Zero-point energy of ⁸⁰Se³²S from local energies

The ³Σ⁻ state of ⁸⁰Se³²S, not rotating and with electron spin ignored, is modelled in cm⁻¹ on the whole line by

H = −1.89 d²/dx² + V, V = 40260y² + 300y³ + 600y⁴, y = 1 − e⁻ˣ < 1.

Here x = 1.6(r − 2.051) for a bond length r in Å, and the reduced mass 22.836 u gives the kinetic coefficient K = 1.89. V was fitted to CCSD(T)/def2-TZVPP energies from 1.86 to 2.32 Å (rms error 3 cm⁻¹ about its unrounded minimum) and made to keep a single well outside that range; the rounded numbers define H.

Enclose the lowest eigenvalue E₀, and test the spectroscopic formulas for ⁸⁰Se³²S against it. All claims are about this model, not about experiment.

Bounds, including any figure marked "at least", are rounded outwards (lower ones down, upper ones up). Slacks and percentages come from the printed numbers.

Expanding, V = 40260(x² − 0.9925x³ + 0.5871x⁴ + …). Perturbation theory then gives levels Y₀₀ + ωₑ(v + ½) − ωₑxₑ(v + ½)², with ωₑ = 2√(1.89·40260) = 551.6933931, ωₑxₑ = 1.8268212 and Dunham's constant Y₀₀ = 0.0087792.

A Morse curve D(y − η)² has levels (2v + 1)√(KD)(1 − η) − K(v + ½)². With D = 40222 and η = 0, V minus that curve is about 38y² + 300y³ + 600y⁴, which is at least 0 (lowest at y = 0.000). So

E₀ ≥ √(1.89·40222) − 1.89/4 ≥ 275.24.

For A = d/dx + W(y), H = K A†A + U with U = V − KW² + K(1 − y)dW/dy, so E₀ ≥ min U. A linear W repeats the Morse comparison. A term wy² in W would cancel the 300y³ at w ≈ 0.544, and keeps U bounded below for |w| < √(600/1.89) = 17.8. Take

W = −0.496275 + 145.956y + 0.544y²,
U ≈ 275.3914 + 0.001187y − 3.997y² − 0.1322y³ + 599.4y⁴.

U has minima 275.3846 at y = −0.058 and 275.3847 at y = 0.058, so E₀ ≥ 275.384. That removes 91% of the Morse bound's slack. It is still 0.015 under the best upper bound below, 275.3987207. In an uncertified grid solution the discarded K⟨A†A⟩ accounts for under 10⁻⁵ cm⁻¹, and the rest is the mean of U above the bound.

From above, take φ = exp(−145.5x − 146e⁻ˣ). Integrating by parts, 292⟨yⁿ⁺¹⟩ = (1 − n)⟨yⁿ⟩ + n⟨yⁿ⁻¹⟩, so ⟨y⟩ = 0.003425, ⟨y²⟩ = 0.003424657534, ⟨y³⟩ = 1.1728×10⁻⁵ and ⟨y⁴⟩ = 3.51045×10⁻⁵. The kinetic energy is 1.89·145.5/2, and

E₀ ≤ ⟨H⟩ ≈ 137.4975000 + 137.8767123 + 0.0035185 + 0.0210627, at most 275.398794.

The local energy Hφ/φ ≈ 275.468 − 27.24y² + 300y³ + 600y⁴ has variance σ² = 0.059320. Also V ≥ 40200y², which puts E₁ above 822.6. Temple's inequality, E₀ ≥ ⟨H⟩ − σ²/(E₁ − ⟨H⟩), then lowers ⟨H⟩ by 0.059320/(822.6 − 275.398794) ≈ 0.0001084, to E₀ ≥ 275.398685.

Now multiply φ by a polynomial F(y). Any positive ψ gives Barta's bound E₀ ≥ min Hψ/ψ, which is the factorization with W = −ψ′/ψ; a linear program chooses F for it. Temple's bound uses the F of lowest energy (Ritz's). Each slack is the distance below 275.3987207, relative to the anharmonic shift |E₀ − ωₑ/2| = 0.448.

degree ≤ | Barta | slack | Temple | slack | Ritz (upper) | time
0 | 267.09 | 1850% | 275.398685 | 0.0080% | 275.398794 | 200 ms
2 | 275.29 | 24% | 275.398698 | 0.0051% | 275.398733 | 400 ms
4 | 275.378 | 4.6% | 275.3987205 | 4.5×10⁻⁵% | 275.3987207 | 500 ms
6 | 275.39851 | 0.047% | 275.3987206 | 2.2×10⁻⁵% | 275.3987207 | 700 ms
8 | 275.3987155 | 0.0012% | 275.3987206 | 2.2×10⁻⁵% | 275.3987207 | 1.3 s

Barta's certificate for degree ≤ 6 is F = 1 − 0.00367366y + 0.018248y² − 0.16672y³ − 0.397y⁴ − 0.31y⁵. Its local energy dips to 275.398524 at y = −0.110, 275.398520 at y = −0.005 and 275.398518 at y = 0.093, while φ has an rms width of 0.058 in y. Sturm's theorem shows that neither F nor (H − 275.39851)(Fφ)/φ has a root with y ≤ 1.

Barta's bound passes Temple's for φ alone at degree 8. For ⁸⁰Se³²S the best enclosure is 275.3987206 ≤ E₀ ≤ 275.3987207 cm⁻¹. Hence ωₑ/2 = 275.847 is too high by at least 0.44, ωₑ/2 − ωₑxₑ/4 = 275.38999 is too low by at least 0.0087 and ωₑ/2 − ωₑxₑ/4 + Y₀₀ = 275.3987705 is too high by at least 4.9×10⁻⁵.

Gaps and ratios use the printed bounds unless stated. Intermediate decimals and uncertified values are each rounded from full precision. The final lower bound is the table's at degree 6, and the worked certificates are lower rungs.